Raising a lower bound one operator at a time: 8 electrons in 6 orbitals of carbonyl selenide with its C–Se bond stretched to 1.95 Å

Carbonyl selenide (COSe, SMILES O=C=[Se]), with its C–Se bond stretched from 1.67 to 1.95 Å. It lies along z. Bond lengths in Å: O–C 1.15. We keep 8 electrons in 6 localized RHF/def2-SVP orbitals, and freeze the other 40. Filled in the mean field: 1 = s(Se), 2 = πx(O–C), 3 = px(Se), 4 = py(Se). Empty: 5 = σ*(C–Se), 6 = πx*(O–C).

Let a_p and b_p remove an up and a down electron from orbital p, and E_pq = a_p†a_q + b_p†b_q. Then H = Σ h_pq E_pq + ½ Σ (pq|rs) (E_pq E_rs − δ_qr E_ps) is defined by these rounded integrals, with h_pq = h_qp and (pq|rs) = (qp|rs) = (rs|pq). Any others are set to zero. That can drop small repulsion integrals, apart from their mean field, which we add to h. With that and the rounding, this H is only a model of the active space. Energies are in millihartree.
h11 = −3086, h22 = −2470, h33 = −2590, h44 = −2591, h55 = −2460, h66 = −2205, h15 = 114, h23 = −41, h26 = 81, h36 = −59
(11|11) = 496, (11|22) = 172, (11|33) = 406, (11|44) = 406, (11|55) = 402, (11|66) = 236, (22|22) = 650, (22|33) = 204, (22|44) = 201, (22|55) = 248, (22|66) = 501, (33|33) = 396, (33|44) = 355, (33|55) = 367, (33|66) = 270, (44|44) = 396, (44|55) = 367, (44|66) = 259, (55|55) = 439, (55|66) = 341, (66|66) = 528
(13|13) = 80, (14|14) = 80, (15|15) = 68, (16|16) = 11, (23|23) = 7, (25|25) = 4, (26|26) = 131, (34|34) = 21, (35|35) = 22, (36|36) = 41, (45|45) = 22, (46|46) = 4, (56|56) = 21
(11|15) = 20, (11|23) = −2, (11|26) = −32, (11|36) = 62, (22|15) = −34, (22|23) = −14, (22|26) = 114, (22|36) = −81, (33|15) = −25, (33|23) = 3, (33|26) = −37, (33|36) = 41, (44|15) = −25, (44|23) = 4, (44|26) = −34, (44|36) = 31, (55|15) = −30, (55|23) = 13, (55|26) = −61, (55|36) = 6, (66|15) = −46, (66|23) = 15, (66|26) = −22, (66|36) = −78
(12|13) = −4, (12|16) = −2, (13|16) = 29, (13|35) = −16, (13|56) = −5, (14|45) = −16, (15|23) = −5, (15|26) = 11, (15|36) = 14, (16|35) = −3, (16|56) = −4, (23|26) = −28, (23|36) = −7, (25|56) = −8, (26|36) = 4, (34|46) = 5, (35|56) = 2

E₀ is the lowest energy of this finite-basis H for N↑ = 4 up and N↓ = 4 down electrons. Write u_p = a_p†a_p and d_p = b_p†b_p for the occupations. ⟨H⟩ is linear in the moments, the expectation values of normal-ordered products, which make up the reduced density matrices (RDMs). As H is real, we can take the state to be real, so that a product and its adjoint have the same moment. We also average every state over exchanging up and down, so that ⟨d1⟩ = ⟨u1⟩ and so on. Minimizing ⟨H⟩ over all values of the moments that meet a chosen set of necessary conditions is a semidefinite program, and gives a lower bound (the variational 2-RDM method, or bootstrap).

The N-representability conditions that we impose are:
- Sum rules: ⟨(N↑ − 4)X⟩ = ⟨(N↓ − 4)X⟩ = 0, where X is 1, a_p†a_q or b_p†b_q.
- Box bounds: a product of occupations has a moment between 0 and 1, and any other moment is within ±0.5.
- ⟨A†A⟩ ≥ 0 for each single operator A that is a product of one or two creators or annihilators.
- The square O†O has ⟨O†O⟩ ≥ 0 for every real combination O of the operators in a chosen basis, so that their moment matrix ⟨A†B⟩ is positive semidefinite. It has a block for each way of changing N↑ and N↓, up to exchanging them: a†a (with b†b and 1), a†b, aa, ba, a†a†, a†b†, a and a†. Complete blocks give the P (pair), Q (hole pair) and G (particle–hole) conditions.

This H is small enough to diagonalize, so we do that first. To make a trial state, we take the main kets of the exact lowest state, and optimize and round their amplitudes. This trial state, which we don't normalize, gives an upper bound. In its kets, pq creates the singlet pair a_p†b_q† + a_q†b_p†, and pp creates a_p†b_p†.
ψ = 500|11 22 33 44⟩ − 64|11 33 44 66⟩ − 22|22 33 44 55⟩ − 20|11 22 44 66⟩ − 16|11 22 33 55⟩ − 15|11 22 44 55⟩ − 13|11 26 33 44⟩ − 7|15 22 36 44⟩ − 3|15 26 33 44⟩ + 3|33 44 55 66⟩ + 2|11 33 55 66⟩ + 2|11 44 55 66⟩ − 2|13 22 44 56⟩ − 2|15 22 44 66⟩
Its energy is U ≈ −12959.639, and its correlation energy, counted from its first ket, is 24. The orbitals hold 2.00, 1.97, 1.99, 2.00, 0.01 and 0.04 electrons, each rounded separately. By the gap we mean U minus the lower bound, and by a gain or loss a rise or fall of the lower bound. We also solve with complete blocks beforehand, and use that bound and E₀ to judge our progress and decide when to stop.

We start from 127 operators, and add 3 by a quick search that, after each solve, takes the candidate with the highest estimated gain per operator. That gives this basis:
Complete blocks: a, a†
Block a†a: all but a1†a4, a2†a4, a3†a1, a3†a2, a3†a5, a4†a1, a4†a2, a4†a5, a4†a6, a5†a3, a5†a4, a6†a3, a6†a4, b1†b3, b1†b4, b2†b3, b2†b4, b3†b1, b3†b2, b3†b5, b3†b6, b4†b1, b4†b2, b4†b5, b4†b6, b5†b3, b5†b4, b6†b3 and b6†b4
Block a†b: all but a1†b3, a1†b4, a2†b3, a2†b4, a3†b1, a3†b2, a3†b5, a3†b6, a4†b1, a4†b2, a4†b5, a4†b6, a5†b3, a5†b4, a6†b3 and a6†b4
Block aa: a2a1, a5a1, a6a1, a5a2, a6a2, a4a3, a6a5
Block ba: all but b3a1, b4a1, b3a2, b4a2, b1a3, b2a3, b5a3, b6a3, b1a4, b2a4, b5a4, b6a4, b3a5, b4a5, b3a6 and b4a6
Block a†a†: a1†a2†, a1†a5†, a1†a6†, a2†a5†, a2†a6†, a3†a4†, a5†a6†
Block a†b†: all but a1†b3†, a1†b4†, a2†b3†, a2†b4†, a3†b1†, a3†b2†, a3†b5†, a3†b6†, a4†b1†, a4†b2†, a4†b5†, a4†b6†, a5†b3†, a5†b4†, a6†b3† and a6†b4†
The bound is then −13024.2.

At each step we look for single operators or small groups that would rule out the current minimizer, and shortlist them, mainly by cheap estimates that use ψ. We try each candidate by solving again, and keep the one that raises the bound most per operator. Those that we show or work through are picked afterwards: the winner, and a sample that favours large gains and violations. Choices are made before rounding, and ties or very near ties are broken arbitrarily. Gains, losses and computed bounds follow from the rounded gaps, so a very small gain or loss shows as zero. Moments, matrix entries, weights and other diagnostics are each rounded from unrounded values, so they can disagree in the last digits, or show as zero when small. Numbers are computed in floating point unless they are called proved. Proved bounds are rounded outwards, and the windows between them come from the printed numbers, as do percentages. By the minimizer we mean the optimal moments, taken near their analytic centre if they aren't unique.

The dual solution is a certificate: it writes ⟨H⟩ as the bound plus nonnegative terms, such as weighted squares. A term's slack is its value in ψ, so the slacks add up to the gap and show where the bound, or ψ, falls short. In a tight certificate, an operator's square can therefore have a large weight only if the operator nearly annihilates ψ. A certificate's split into squares isn't unique, so squares that we quote in different places can come from different splits.

Step 1. The gap is 64.6. We try 24 candidates, and show 11.
Terms with most slack, taking at most one from each block: 20(0.5 + ⟨a3†b6†b4a4⟩) has 10; 20(0.5 + ⟨a3†b4†b6a4⟩) has 10; the square of a2†a6 − 0.98 a2†a3 − 0.87 u2 + 1.55 + … with weight 201 has 8.
(a) The minimizer has ⟨a3†b5†b6a5⟩ = −0.5 (0.00 in ψ; coefficient 8 in ⟨H⟩, counting every term with this moment), ⟨u5⟩ = 0.01, ⟨u6⟩ = 0.10, ⟨u3d6⟩ = 0.10 and ⟨u5d5⟩ = 0.01. For O = a3†b6 − a5†b5,
⟨O†O⟩ = [⟨u6⟩ − ⟨u3d6⟩] + [⟨u5⟩ − ⟨u5d5⟩] + 2⟨a3†b5†b6a5⟩ = 0.00 + 0.00 − 1.00 = −1.00, against less than 0.01 in ψ.
Adding a3†b6 would constrain ⟨a3†b4†b6a4⟩, ⟨a1†b3†b5a6⟩ and ⟨a3†b5†b6a5⟩, whose box-bound terms have slack 10 + 6 + 4 = 20. It gains 21.2.
(b) The minimizer has ⟨a1†b5†b3a6⟩ = 0.5 (0.00 in ψ; coefficient −12 in ⟨H⟩), ⟨u1u6⟩ = 0.10 and ⟨u3u5⟩ = 0.01. For O = a3†a5 − b1†b6,
⟨O†O⟩ = [⟨u5⟩ − ⟨u3u5⟩] + [⟨u6⟩ − ⟨u1u6⟩] − 2⟨a1†b5†b3a6⟩ = 0.00 + 0.00 − 1.00 = −1.00, against less than 0.01 in ψ.
Adding a3†a5 would constrain ⟨a1†b5†b3a6⟩, ⟨a1†b3†b5a6⟩, ⟨a3†b6†b5a5⟩ and ⟨a3†b5†b6a5⟩, whose box-bound terms have slack 6 + 6 + 4 + 4 = 20. It gains 20.4.
(c) The minimizer has ⟨u1⟩ = 0.99, ⟨u3⟩ = 0.93 and ⟨u1d5⟩ = 0.01. For O = a5†b1† − 0.9 a3†b6†,
⟨O†O⟩ = [1 − ⟨u1⟩ − ⟨u5⟩ + ⟨u1d5⟩] + 0.81[1 − ⟨u3⟩ − ⟨u6⟩ + ⟨u3d6⟩] − 1.8⟨a1†b5†b3a6⟩ = 0.01 + 0.06 − 0.90 = −0.83, against 0.002 in ψ.
Adding a3†b6† would constrain ⟨a3†b6†b4a4⟩, ⟨a1†b5†b3a6⟩ and ⟨a3†b6†b5a5⟩, whose box-bound terms have slack 10 + 6 + 4 = 20. It gains 35.8.
Gains from other candidates: a4†a6 → 20.3; b3†b5 → 21.7; b4†b6 → 20.3; a3†b5 → 4.1; a6†b4 → 8.3; b6a3 → 20.5; a4†b6† → 11.5; a6†b3† → 35.8.
We keep a3†b6†, which puts a pair into px(Se) and πx*(O–C). Since a3†b6† puts an electron into the nearly full px(Se), it nearly annihilates ψ, and its square averages to only 0.0012 there. The new certificate has a3†b6† in the square of a6†b2† − 0.92 a3†b3† + 0.73 a2†b2† − 0.53 a3†b6† − 0.12 a4†b4† + …, with weight 153, and its cross terms with a3†b6† supply all of the coefficient 20 of ⟨a3†b6†b4a4⟩ in ⟨H⟩.

Step 2. The gap is 28.81. We try 24 candidates, and show 10.
Slack in each block or other part of the certificate, leaving out any that rounds to zero: box bounds 20.0, a†a 7.1, a†b 0.2, ba 0.6, a†b† 0.9.
Terms with most slack: 20(0.5 + ⟨a3†b4†b6a4⟩) has 10; 12(0.5 − ⟨a1†b3†b5a6⟩) has 6; the square of a3†a6 − 0.55 u2 − 0.54 d6 + 1.39 + … with weight 312 has 5.
(a) The minimizer has ⟨a1†b3†b5a6⟩ = 0.5 (0.00 in ψ; coefficient −12 in ⟨H⟩), ⟨u1⟩ = 1.00, ⟨u3⟩ = 0.98, ⟨u5⟩ = 0.01, ⟨u6⟩ = 0.04, ⟨u1d3⟩ = 0.98 and ⟨u5d6⟩ = 0.01. For O = a3†b1† − 0.4 a5†b6†,
⟨O†O⟩ = [1 − ⟨u1⟩ − ⟨u3⟩ + ⟨u1d3⟩] + 0.16[1 − ⟨u5⟩ − ⟨u6⟩ + ⟨u5d6⟩] − 0.8⟨a1†b3†b5a6⟩ = 0.00 + 0.15 − 0.40 = −0.25, against 0.15 in ψ.
Adding a3†b1† would constrain ⟨a1†b3†b5a6⟩, whose box-bound term has slack 6.0. It gains 6.60.
(b) The minimizer has ⟨a3†b5†b6a5⟩ = −0.5 (0.00 in ψ; coefficient 8 in ⟨H⟩), ⟨a3†b4†b6a4⟩ = −0.5 (0.00 in ψ; coefficient 20 in ⟨H⟩), ⟨u4⟩ = 1.00, ⟨u3d6⟩ = 0.03, ⟨u4d4⟩ = 1.00, ⟨u5d5⟩ = 0.01 and ⟨a4†b5†b4a5⟩ = 0.00. For O = a4†b4 + a5†b5 − 0.8 a6†b3,
⟨O†O⟩ = [⟨u4⟩ − ⟨u4d4⟩] + [⟨u5⟩ − ⟨u5d5⟩] + 0.64[⟨u3⟩ − ⟨u3d6⟩] − 2⟨a4†b5†b4a5⟩ + 1.6⟨a3†b4†b6a4⟩ + 1.6⟨a3†b5†b6a5⟩ = 0.00 + 0.00 + 0.61 + 0.00 − 0.80 − 0.80 = −0.99, against 0.63 in ψ.
Adding a6†b3 would constrain ⟨a3†b4†b6a4⟩, ⟨a1†b3†b5a6⟩ and ⟨a3†b5†b6a5⟩, whose box-bound terms have slack 10.0 + 6.0 + 4.0 = 20.0. It gains 19.24.
(c) For O = a3†b6 − a4†b4,
⟨O†O⟩ = [⟨u6⟩ − ⟨u3d6⟩] + [⟨u4⟩ − ⟨u4d4⟩] + 2⟨a3†b4†b6a4⟩ = 0.01 + 0.00 − 1.00 = −0.99, against less than 0.01 in ψ.
Adding a3†b6 would constrain ⟨a3†b4†b6a4⟩, ⟨a1†b3†b5a6⟩ and ⟨a3†b5†b6a5⟩, whose box-bound terms have slack 10.0 + 6.0 + 4.0 = 20.0. It gains 19.36.
Gains from other candidates: a3†a5 → 10.16; a4†a6 → 10.09; b4†b6 → 10.09; b5†b3 → 10.75; b6†b3 → 4.08; b3a5 → 4.16; a4†b6† → 10.14.
We keep a3†b6, which moves an electron from πx*(O–C) to px(Se) and flips its spin. Since a3†b6 puts an electron into the nearly full px(Se), it nearly annihilates ψ, and its square averages to only 0.0016 there. The new certificate has a3†b6 in the square of a3†b6 − 0.83 a1†b1 + 0.64 a6†b6 − 0.15 a4†b4 + …, with weight 66, and its cross terms with a3†b6 supply all of the coefficient 20 of ⟨a3†b4†b6a4⟩ in ⟨H⟩.

If a square averages to −v at the minimizer, forcing it up to zero should raise the bound by about kv²/2, where k is its stiffness. A new operator often gains more than that, since it allows other squares too. One extra solve gives the stiffness of every square: 1/k = gᵀ(∇²Φ)⁻¹g, where g is the gradient of that average with respect to the independent moments, and Φ = −μ Σ log det is the interior-point solver's barrier, summed over the blocks and scalar inequalities, at the central path's point with μ = gap/200. These estimates can be a poor guide, so we leave them out at steps where box bounds account for much of the gap, and out of a step's table, or its set of worked examples, if that has an estimate far above the gap.

Step 3. The gap is 9.45. We try 26 candidates, and show 12.
Slack by part: single operators 0.2, a†a 6.6, a†b 1.0, ba 0.7, a†b† 1.0.
Terms with most slack: the square of a3†a6 − 0.5 u2 − 0.46 u6 + 1.3 + … with weight 338 has 5.0.
(a) The minimizer has ⟨a1†a3†a6a5⟩ = −0.08 (−0.01 in ψ; coefficient 68 in ⟨H⟩) and ⟨u1u3⟩ = 0.983 (0.995 in ψ). For A = a1†a3† and B = a5†a6†,
⟨A†A⟩ = 1 − ⟨u1⟩ − ⟨u3⟩ + ⟨u1u3⟩ = 0
⟨A†B⟩ = ⟨a1†a3†a6a5⟩ = −0.081, ⟨B†B⟩ = 1 − ⟨u5⟩ − ⟨u6⟩ + ⟨u5u6⟩ = 0.97
So O = A + 0.1B has ⟨O†O⟩ = −0.0065, against 0.0072 in ψ.
Adding a1†a3† would give the enlarged matrix the lowest eigenvalue −0.0068, whose eigenvector's square has stiffness 25000, which suggests a gain of 0.58. It gains 1.49.
(b) The minimizer has ⟨a1†a3†a6a5⟩ = −0.08 (−0.01 in ψ; coefficient 68 in ⟨H⟩). For A = b1†b5, B = a3†a6, C = a5†a1 and D = b6†b3,
⟨A†A⟩ = ⟨u5⟩ − ⟨u1u5⟩ = 0.002
⟨A†B⟩ = ⟨a1†b6†b3a5⟩ = 0.0040, ⟨B†B⟩ = ⟨u6⟩ − ⟨u3u6⟩ = 0.014
⟨A†C⟩ = ⟨a1†b1†b5a5⟩ = −0.046, ⟨B†C⟩ = ⟨a1†a3†a6a5⟩ = −0.081, ⟨C†C⟩ = ⟨u1⟩ − ⟨u1u5⟩ = 0.99
⟨A†D⟩ = ⟨a1†a3†a6a5⟩ = −0.081, ⟨B†D⟩ = ⟨a3†b3†b6a6⟩ = −0.087, ⟨C†D⟩ = ⟨a1†b6†b3a5⟩ = 0.00, ⟨D†D⟩ = ⟨u3⟩ − ⟨u3u6⟩ = 0.97
So O = A + 0.6B + 0.1C + 0.1D has ⟨O†O⟩ = −0.014, against 0.0063 in ψ.
Adding b6†b3 would give eigenvalue −0.017 and stiffness 14000, so we expect 2.0. It gains 4.28.
(c) The minimizer has ⟨a1†b2†b3a5⟩ = 0.071 (0.00 in ψ; coefficient −20 in ⟨H⟩), ⟨u2⟩ = 0.98, ⟨u5⟩ = 0.01, ⟨u1u5⟩ = 0.01 and ⟨u2u3⟩ = 0.97. For O = a1†a5 − b3†b2,
⟨O†O⟩ = [⟨u5⟩ − ⟨u1u5⟩] + [⟨u2⟩ − ⟨u2u3⟩] − 2⟨a1†b2†b3a5⟩ = 0.000 + 0.010 − 0.142 = −0.132, against 0.005 in ψ.
Adding b3†b2 would give eigenvalue −0.070 and stiffness 320, so we expect 0.78. It gains 1.46.
Gains from other candidates: a3†a2 → 1.20; a3†a5 → 0.82; a5†a3 → 1.73; a6†a3 → 2.77; b5†b3 → 1.76; a6†b3 → 1.10; a3†a5† → 0.04; a4†a6† → 0.13; a5†b3† → 0.88.
We keep b6†b3, which moves an electron from px(Se) to πx*(O–C). To see why a3†a6 and b6†b3 go together, note that a3†a6|11 22 44 66⟩ = b6†b3|11 22 33 44⟩. These kets have amplitudes −20 and 500 in ψ, so they cancel in a3†a6 + 0.04 b6†b3. Its square averages to 0.00034 in ψ, against 0.0019 for a3†a6 alone.

Step 4. The gap is 5.17. We try 24 candidates, and show 10.
Slack by part: single operators 0.3, a†a 3.8, a†b 0.6, ba 0.2, a†b† 0.3.
(a) The minimizer has ⟨a1†a2†a5a3⟩ = −0.038 (0.00 in ψ; coefficient 20 in ⟨H⟩), ⟨u1⟩ = 0.997, ⟨u2⟩ = 0.979, ⟨u3⟩ = 0.993, ⟨u5⟩ = 0.007, ⟨u1u2⟩ = 0.977 and ⟨u3u5⟩ = 0.003. For O = a1†a2† + a3†a5†,
⟨O†O⟩ = [1 − ⟨u1⟩ − ⟨u2⟩ + ⟨u1u2⟩] + [1 − ⟨u3⟩ − ⟨u5⟩ + ⟨u3u5⟩] + 2⟨a1†a2†a5a3⟩ = 0.001 + 0.003 − 0.076 = −0.072, against 0.0017 in ψ.
Adding a3†a5† would give eigenvalue −0.037 and stiffness 590, so we expect 0.40. It gains 0.31.
(b) The minimizer has ⟨a1†b2†b3a5⟩ = 0.10 (0.00 in ψ; coefficient −20 in ⟨H⟩). For A = a1†a5 and B = b3†b2,
⟨A†A⟩ = ⟨u5⟩ − ⟨u1u5⟩ = 0.00
⟨A†B⟩ = ⟨a1†b2†b3a5⟩ = 0.10, ⟨B†B⟩ = ⟨u2⟩ − ⟨u2u3⟩ = 0.00
So O = A − B has ⟨O†O⟩ = −0.20, against 0.005 in ψ.
Adding b3†b2 would give eigenvalue −0.11 and stiffness 470, so we expect 2.8. It gains 2.22.
Gains from other candidates: a3†a2 → 2.08; a5†a3 → 0.42; b2†b3 → 0.37; b3†b1 → 0.36; a3†b1 → 1.17; a3†b2 → 0.15; b3a5 → 0.48; a5†b3† → 1.49.
We keep b3†b2, which moves an electron from πx(O–C) to px(Se).

Step 5. The gap is 2.945. We try 28 candidates, and show 11.
Terms with most slack: the square of b1†b5 + 0.9 a3†a6 + 0.75 a1†a5 + 1.21 + … with weight 201 has 0.9; the square of a3†b6 + 0.7 a2†b2 + 0.53 a6†b6 − 0.49 a3†b3 + … with weight 99 has 0.5; the square of a3†b3† + 0.86 a1†b1† − 0.56 a6†b2† + 0.53 a4†b4† + … with weight 159 has 0.18.
(a) The minimizer has ⟨u1u5⟩ = 0.0042 (0.0019 in ψ) and ⟨a1†b3†b6a5⟩ = −0.030 (−0.010 in ψ; coefficient 56 in ⟨H⟩). For A = b1†b5, B = a5†a1, C = a6†a3 and D = b6†b3,
⟨A†A⟩ = ⟨u5⟩ − ⟨u1u5⟩ = 0.00336
⟨A†B⟩ = ⟨a1†b1†b5a5⟩ = −0.0458, ⟨B†B⟩ = ⟨u1⟩ − ⟨u1u5⟩ = 0.99
⟨A†C⟩ = ⟨a1†b3†b6a5⟩ = −0.0300, ⟨B†C⟩ = −⟨a1†a6†a5a3⟩ = 0.00, ⟨C†C⟩ = ⟨u3⟩ − ⟨u3u6⟩ = 0.98
⟨A†D⟩ = ⟨a1†a3†a6a5⟩ = −0.0305, ⟨B†D⟩ = ⟨a1†b6†b3a5⟩ = 0.00, ⟨C†D⟩ = ⟨a3†b6†b3a6⟩ = 0.00, ⟨D†D⟩ = ⟨u3⟩ − ⟨u3u6⟩ = 0.98
So O = A + 0.05B + 0.03C + 0.03D has ⟨O†O⟩ = −0.00061, against 0.00078 in ψ.
Adding a6†a3 would give eigenvalue −0.0020 and stiffness 260000, so we expect 0.52. It gains 0.670.
(b) The minimizer has ⟨u3d4⟩ = 0.992 (0.996 in ψ) and ⟨u6⟩ = 0.0218 (0.0187 in ψ). For A = a4†b3† and B = a4†b6†,
⟨A†A⟩ = 1 − ⟨u3⟩ − ⟨u4⟩ + ⟨u3d4⟩ = 0.0001
⟨A†B⟩ = −⟨a3†a6⟩ + ⟨d4a3†a6⟩ = −0.0011, ⟨B†B⟩ = 1 − ⟨u4⟩ − ⟨u6⟩ + ⟨u4d6⟩ = 0.0005
So O = A + 0.8B has ⟨O†O⟩ = −0.0013, against 0.00064 in ψ.
Adding a4†b6† would give eigenvalue −0.00083 and stiffness 61000, so we expect 0.021. It gains 0.051.
(c) The minimizer has ⟨a1†b2†b5a3⟩ = −0.013 (0.000 in ψ; coefficient 0 in ⟨H⟩), ⟨u1⟩ = 0.997, ⟨u2⟩ = 0.982, ⟨u3⟩ = 0.993, ⟨u5⟩ = 0.008, ⟨u1d2⟩ = 0.979 and ⟨u3d5⟩ = 0.003. For O = a1†b2† + 0.9 a3†b5†,
⟨O†O⟩ = [1 − ⟨u1⟩ − ⟨u2⟩ + ⟨u1d2⟩] + 0.81[1 − ⟨u3⟩ − ⟨u5⟩ + ⟨u3d5⟩] + 1.8⟨a1†b2†b5a3⟩ = 0.000 + 0.002 − 0.023 = −0.021, against 0.0015 in ψ.
Adding a3†b5† would give eigenvalue −0.012 and stiffness 43, so we expect 0.003. It gains 0.181.
Gains from other candidates: a3†a2 → 0.092; b3†b6 → 0.613; a3†b2 → 0.015; a6†b3 → 0.450; a1†a3† → 0.121; a2†a3† → 0.110; a2†a4† → 0.015; a5†b3† → 0.181.
We keep a6†a3, which moves an electron from px(Se) to πx*(O–C).

Step 6. The gap is 2.275. We try 26 candidates, and show 11.
(a) The minimizer has ⟨a3†a6⟩ = 0.0026 (0.0001 in ψ; coefficient −236 in ⟨H⟩) and ⟨u4u6⟩ = 0.0208 (0.0187 in ψ). For A = b4†b3, B = b4†b6 and C = a3†a4,
⟨A†A⟩ = ⟨u3⟩ − ⟨u3u4⟩ = 0.0013
⟨A†B⟩ = ⟨a3†a6⟩ − ⟨u4a3†a6⟩ = 0.00121, ⟨B†B⟩ = ⟨u6⟩ − ⟨u4u6⟩ = 0.0009
⟨A†C⟩ = ⟨a3†b3†b4a4⟩ = 0.0020, ⟨B†C⟩ = ⟨a3†b6†b4a4⟩ = −0.0005, ⟨C†C⟩ = ⟨u4⟩ − ⟨u3u4⟩ = 0.006
So O = A − 0.9B − 0.3C has ⟨O†O⟩ = −0.0011, against 0.00071 in ψ.
Adding b4†b6 would give eigenvalue −0.00052 and stiffness 94000, so we expect 0.013. It gains 0.032.
(b) The minimizer has ⟨a1†b3†b5a6⟩ = 0.06 (0.00 in ψ; coefficient −12 in ⟨H⟩) and ⟨u1d5⟩ = 0.0044 (0.0023 in ψ). For A = a1†b5, B = a6†b3 and C = a5†b1,
⟨A†A⟩ = ⟨u5⟩ − ⟨u1d5⟩ = 0.0026
⟨A†B⟩ = −⟨a1†b3†b5a6⟩ = −0.060, ⟨B†B⟩ = ⟨u3⟩ − ⟨u3d6⟩ = 0.98
⟨A†C⟩ = −⟨a1†b1†b5a5⟩ = 0.047, ⟨B†C⟩ = −⟨a1†b6†b5a3⟩ = 0.00, ⟨C†C⟩ = ⟨u1⟩ − ⟨u1d5⟩ = 0.99
So O = A + 0.06B − 0.05C has ⟨O†O⟩ = −0.0033, against 0.0031 in ψ.
Adding a6†b3 would give eigenvalue −0.0053 and stiffness 18000, so we expect 0.25. It gains 0.401.
(c) The minimizer has ⟨a1†b2†b5a3⟩ = −0.014 (0.000 in ψ; coefficient 0 in ⟨H⟩), ⟨u1⟩ = 0.997, ⟨u2⟩ = 0.982, ⟨u3⟩ = 0.994, ⟨u5⟩ = 0.007, ⟨u1d2⟩ = 0.980 and ⟨u3d5⟩ = 0.003. For O = a2†b1† + 0.9 a5†b3†,
⟨O†O⟩ = [1 − ⟨u1⟩ − ⟨u2⟩ + ⟨u1d2⟩] + 0.81[1 − ⟨u3⟩ − ⟨u5⟩ + ⟨u3d5⟩] + 1.8⟨a1†b2†b5a3⟩ = 0.001 + 0.002 − 0.025 = −0.022, against 0.0015 in ψ.
Adding a5†b3† would give eigenvalue −0.013 and stiffness 38, so we expect 0.003. It gains 0.127.
Gains from other candidates: a3†a5 → 0.078; b3†b6 → 0.339; a3†b2 → 0.011; a1†a3† → 0.076; a2†a3† → 0.116; a4†a6† → 0.056; a3†b5† → 0.127; a6†b4† → 0.075.
We keep a6†b3, which moves an electron from px(Se) to πx*(O–C) and flips its spin. Note that a3†b6|11 22 44 66⟩ = −a6†b3|11 22 33 44⟩. These kets have amplitudes −20 and 500 in ψ, so they cancel in a3†b6 − 0.04 a6†b3. Its square averages to 0.000068 in ψ, against 0.0016 for a3†b6 alone.

Step 7. The gap is 1.874. We try 25 candidates, and show 6.
Slack by part: single operators 0.11, a†a 1.21, a†b 0.20, ba 0.12, a†b† 0.23.
The off-diagonal moments that lower the minimizer's energy most, relative to ψ, are ⟨d1a3†a6⟩ = −0.006 (0.000 in ψ; coefficient 248 in ⟨H⟩), ⟨a1†a3†a6a5⟩ = −0.029 (−0.014 in ψ; coefficient 68 in ⟨H⟩) and ⟨d3a3†a6⟩ = −0.006 (0.000 in ψ; coefficient 164 in ⟨H⟩).
add | lowest eigenvector of the enlarged matrix | eigenvalue −v | eigenvector's square in ψ | k | kv²/2 | gain
b1†b3 | 0.5 a1†a6 − 0.5 b1†b6 − 0.4 a1†a3 + 0.4 b1†b3 + … | −0.00031 | 0.0015 | 130000 | 0.006 | 0.007
b3†b6 | 0.6 b3†b6 + 0.5 a3†a6 − 0.3 d2 − 0.3 u2 + … | −0.0025 | 0.0012 | 46000 | 0.14 | 0.338
a4†b6 | 0.7 a4†b3 − 0.6 a4†b6 + 0.3 a3†b4 | −0.00064 | 0.00037 | 120000 | 0.025 | 0.058
a1†b3† | 0.8 a1†b3† − 0.4 a1†b2† + 0.3 a1†b6† + 0.2 a6†b1† + … | −0.0021 | 0.00052 | 37000 | 0.082 | 0.314
a3†b5† | 0.7 a1†b2† + 0.7 a3†b5† − 0.1 a6†b1† − 0.06 a1†b6† + … | −0.016 | 0.0007 | 41 | 0.005 | 0.086
a5†b3† | 0.7 a2†b1† + 0.7 a5†b3† − 0.1 a1†b6† − 0.06 a6†b1† + … | −0.016 | 0.0007 | 41 | 0.005 | 0.086
We keep b3†b6, which moves an electron from πx*(O–C) to px(Se). Note that b3†b6|11 22 44 66⟩ = a6†a3|11 22 33 44⟩. These kets have amplitudes −20 and 500 in ψ, so they cancel in b3†b6 + 0.04 a6†a3. Its square averages to 0.00034 in ψ, against 0.0019 for b3†b6 alone. The new certificate has b3†b6 in the square of b3†b6 − 0.75 d6 − 0.67 d2 + 1.61 + …, with weight 176.

Step 8. The gap is 1.536. We try 25 candidates, and show 12.
(a) The minimizer has ⟨a3†b6†b5a5⟩ = 0.025 (0.000 in ψ; coefficient 8 in ⟨H⟩), ⟨u3d6⟩ = 0.016 and ⟨u5d5⟩ = 0.006. For O = b5a5 − 0.8 b3a6,
⟨O†O⟩ = ⟨u5d5⟩ + 0.64⟨u3d6⟩ − 1.6⟨a3†b6†b5a5⟩ = 0.006 + 0.010 − 0.040 = −0.024, against 0.015 in ψ.
Adding b3a6 would give eigenvalue −0.018 and stiffness 380, so we expect 0.062. It gains 0.117.
(b) The minimizer has ⟨d1a3†a6⟩ = −0.006 (0.000 in ψ; coefficient 248 in ⟨H⟩) and ⟨u1d6⟩ = 0.0203 (0.0185 in ψ). For A = a1†b6 and B = a1†b3,
⟨A†A⟩ = ⟨u6⟩ − ⟨u1d6⟩ = 0.00024
⟨A†B⟩ = ⟨a3†a6⟩ − ⟨d1a3†a6⟩ = 0.00152, ⟨B†B⟩ = ⟨u3⟩ − ⟨u1d3⟩ = 0.0032
So O = A − 0.4B has ⟨O†O⟩ = −0.00046, against 0.00049 in ψ.
Adding a1†b3 would give eigenvalue −0.00080 and stiffness 9300, so we expect 0.003. It gains 0.048.
(c) The minimizer has ⟨d1a3†a6⟩ = −0.006 (0.000 in ψ; coefficient 248 in ⟨H⟩). For A = a1†b3†, B = a1†b6† and C = a6†b5†,
⟨A†A⟩ = 1 − ⟨u1⟩ − ⟨u3⟩ + ⟨u1d3⟩ = 0
⟨A†B⟩ = −⟨a3†a6⟩ + ⟨d1a3†a6⟩ = −0.0015, ⟨B†B⟩ = 1 − ⟨u1⟩ − ⟨u6⟩ + ⟨u1d6⟩ = 0.003
⟨A†C⟩ = ⟨a1†b3†b5a6⟩ = 0.023, ⟨B†C⟩ = ⟨a1†b6†b5a6⟩ = 0.00, ⟨C†C⟩ = 1 − ⟨u5⟩ − ⟨u6⟩ + ⟨u5d6⟩ = 0.98
So O = A + 0.4B − 0.02C has ⟨O†O⟩ = −0.0012, against 0.00066 in ψ.
Adding a1†b3† would give eigenvalue −0.0014 and stiffness 4500, so we expect 0.004. It gains 0.257.
Gains from other candidates: b3†b1 → 0.101; b4†b6 → 0.013; a3†b5 → 0.081; b6a3 → 0.117; a2†a4† → 0.018; a2†b4† → 0.016; a3†b1† → 0.257; a4†b2† → 0.016; a6†b4† → 0.020.
We keep a1†b3†, which puts a pair into s(Se) and px(Se).

Step 9. The gap is 1.279. We try 25 candidates, and show 6.
add | eigenvector | −v | in ψ | k | kv²/2 | gain
b3†b1 | 0.7 b3†b1 + 0.6 a2†a5 − 0.3 a1†a2 − 0.2 a1†a3 + … | −0.0075 | 0.0012 | 70 | 0.002 | 0.109
a3†b2 | 0.7 a1†b5 − 0.7 a3†b2 + 0.04 a3†b6 − 0.03 a5†b1 + … | −0.0083 | 0.0013 | 38 | 0.001 | 0.002
b3a6 | 0.8 b5a5 − 0.6 b3a6 + 0.04 b1a1 + 0.03 b3a3 + … | −0.018 | 0.0060 | 370 | 0.060 | 0.093
a3†b5† | 0.7 a1†b2† + 0.7 a3†b5† − 0.1 a6†b1† − 0.09 a1†b6† + … | −0.0089 | 0.00069 | 25 | 0.001 | 0.079
a4†b2† | 0.7 a4†b2† − 0.7 a4†b3† | −0.00080 | 0.000008 | 40000 | 0.013 | 0.024
a5†b3† | 0.7 a2†b1† + 0.7 a5†b3† − 0.1 a1†b6† − 0.09 a6†b1† + … | −0.0089 | 0.00070 | 25 | 0.001 | 0.099
We keep b3†b1, which moves an electron from s(Se) to px(Se).

Step 10. The gap is 1.170. We try 25 candidates, and show 12.
Terms with most slack: the square of d2 − 0.97 b3†b6 + 0.95 d6 − 2.77 + … with weight 118 has 0.31; the square of a3†b3† + 0.81 a1†b1† + 0.6 a4†b4† − 0.52 a6†b2† + … with weight 210 has 0.10; the square of b6a6 + 0.45 b5a5 + 0.13 b2a2 + 0.06 b3a3 + … with weight 151 has 0.07.
(a) The minimizer has ⟨a1†a5†a6a3⟩ = 0.0018 (0.0001 in ψ; coefficient −8 in ⟨H⟩) and ⟨u5⟩ = 0.0058 (0.0042 in ψ). For A = a1†a5† and B = a3†a6†,
⟨A†A⟩ = 1 − ⟨u1⟩ − ⟨u5⟩ + ⟨u1u5⟩ = 0
⟨A†B⟩ = ⟨a1†a5†a6a3⟩ = 0.0018, ⟨B†B⟩ = 1 − ⟨u3⟩ − ⟨u6⟩ + ⟨u3u6⟩ = 0.0002
So O = A − 0.9B has ⟨O†O⟩ = −0.0031, against 0.00053 in ψ.
Adding a3†a6† would give eigenvalue −0.0017 and stiffness 22000, so we expect 0.032. It gains 0.036.
(b) The minimizer has ⟨a1†b6†b3a5⟩ = 0.0024 (0.0011 in ψ; coefficient 56 in ⟨H⟩) and ⟨u5⟩ = 0.0058 (0.0042 in ψ). For A = a5†b3†, B = a1†b6† and C = a6†b1†,
⟨A†A⟩ = 1 − ⟨u3⟩ − ⟨u5⟩ + ⟨u3d5⟩ = 0.0018
⟨A†B⟩ = ⟨a1†b6†b3a5⟩ = 0.0024, ⟨B†B⟩ = 1 − ⟨u1⟩ − ⟨u6⟩ + ⟨u1d6⟩ = 0.0026
⟨A†C⟩ = ⟨a1†b6†b5a3⟩ = 0.0019, ⟨B†C⟩ = ⟨a1†b6†b1a6⟩ = 0.0000, ⟨C†C⟩ = 1 − ⟨u1⟩ − ⟨u6⟩ + ⟨u1d6⟩ = 0.0026
So O = A − 0.7B − 0.5C has ⟨O†O⟩ = −0.0015, against 0.0015 in ψ.
Adding a5†b3† would give eigenvalue −0.0015 and stiffness 8.5, so we expect less than 0.001. It gains 0.110.
(c) The minimizer has ⟨u4a3†a6⟩ = −0.006 (0.000 in ψ; coefficient 104 in ⟨H⟩). For A = a3†a4† and B = a4†a6†,
⟨A†A⟩ = 1 − ⟨u3⟩ − ⟨u4⟩ + ⟨u3u4⟩ = 0.00002
⟨A†B⟩ = ⟨a3†a6⟩ − ⟨u4a3†a6⟩ = 0.00062, ⟨B†B⟩ = 1 − ⟨u4⟩ − ⟨u6⟩ + ⟨u4u6⟩ = 0.0007
So O = A − 0.6B has ⟨O†O⟩ = −0.00047, against 0.00036 in ψ.
Adding a4†a6† would give eigenvalue −0.00035 and stiffness 130000, so we expect 0.008. It gains 0.011.
Gains from other candidates: a3†a5 → 0.044; a4†a6 → 0.004; b5†b3 → 0.014; b6a3 → 0.050; b3a6 → 0.050; a1†a3† → 0.024; a2†b4† → 0.021; a3†b5† → 0.093; a4†b6† → 0.022.
We keep a5†b3†, which puts a pair into px(Se) and σ*(C–Se). The new certificate has a5†b3† in the square of a1†b3† − a5†b3† + 0.9 a1†b6† + 0.58 a1†b2† + …, with weight 58, and its cross terms with a5†b3† supply 117 of the coefficient 456 of ⟨a1†a5⟩ in ⟨H⟩.

Step 11. The gap is 1.060. We try 26 candidates.
Slack by part: single operators 0.01, a†a 0.61, a†b 0.05, ba 0.08, a†a† 0.01, a†b† 0.30.
As a check, we then solve for each operator not yet in block a†a, with these gains: a1†a4 → 0.000; a2†a4 → 0.000; a3†a1 → 0.002; a3†a2 → 0.002; a3†a5 → 0.033; a4†a1 → 0.000; a4†a2 → 0.000; a4†a5 → 0.000; a4†a6 → 0.004; a5†a3 → 0.036; a5†a4 → 0.000; a6†a4 → 0.000; b1†b3 → 0.000; b1†b4 → 0.000; b2†b3 → 0.007; b2†b4 → 0.000; b3†b5 → 0.033; b4†b1 → 0.000; b4†b2 → 0.000; b4†b5 → 0.000; b4†b6 → 0.004; b5†b3 → 0.000; b5†b4 → 0.000; b6†b4 → 0.000.
And for each not yet in block a†b†: a1†b4† → 0.000; a2†b3† → 0.111; a2†b4† → 0.023; a3†b1† → 0.015; a3†b2† → 0.121; a3†b5† → 0.009; a4†b1† → 0.000; a4†b2† → 0.023; a4†b5† → 0.000; a4†b6† → 0.017; a5†b4† → 0.000; a6†b3† → 0.001; a6†b4† → 0.017.
The best of these is also the best of our candidates. We keep a3†b2†, which puts a pair into πx(O–C) and px(Se).

With 11 operators added, the bound is −12960.578 and the gap is 0.939. We stop here, because little is left to gain in this way.

To judge what completing one block would gain, we can add up kv²/2 over the negative eigenvectors that it would have at the last minimizer:
block | lowest eigenvalue | Σ kv²/2 | gain
a†a | −0.0073 | 0.057 | 0.141
a†b | −0.0064 | 0.051 | 0.070
aa | 0.0015 | 0 | 0.000
ba | −0.011 | 0.018 | 0.051
a†a† | −0.00088 | 0.083 | 0.130
a†b† | −0.00090 | 0.018 | 0.112
Completing every block, which gives all of P, Q and G, would leave a gap of 0.621. Adding the T1 and T2 conditions as well, ⟨O†O + OO†⟩ ≥ 0 for every cubic O, would leave 0.104.

The sum-of-squares certificate for the conditions that we chose, rounded to rational numbers and verified in exact arithmetic, proves E₀ ≥ −12960.579. These are some of its main squares:
weight | operator | slack
512 | a2†b2† + 0.5 a6†b2† + 0.2 a2†b6† + 0.11 a6†b6† + … | 0.02
424 | a1†a5 + 0.54 b1†b5 + 0.12 d3 − 0.29 + … | 0.07
245 | b6a6 + 0.13 b2a2 + 0.08 b5a5 + 0.05 b3a3 + … | 0.07
156 | b2†b6 + 0.58 a2†a6 − 0.56 d6 + 1.35 + … | 0.11
103 | d6 + 0.86 d2 + 0.64 d3 − 2.01 + … | 0.10
80 | u2 + 0.87 u5 − 0.74 d5 − 1.2 + … | 0.03
Note that a2†b2†|11 33 44 66⟩ = a6†b6†|11 22 33 44⟩. These kets have amplitudes −64 and 500 in ψ, so they cancel in a2†b2† + 0.13 a6†b6†. Its square averages to less than 0.00001 in ψ, against 0.016 for a2†b2† alone.

With the trial state, we have proved −12960.579 ≤ E₀ ≤ −12959.639, a window of 0.940, or 3.9% of ψ's correlation energy. Our earlier diagonalization gave E₀ ≈ −12959.737, so the lower bound is off by 0.842 and the upper by 0.098.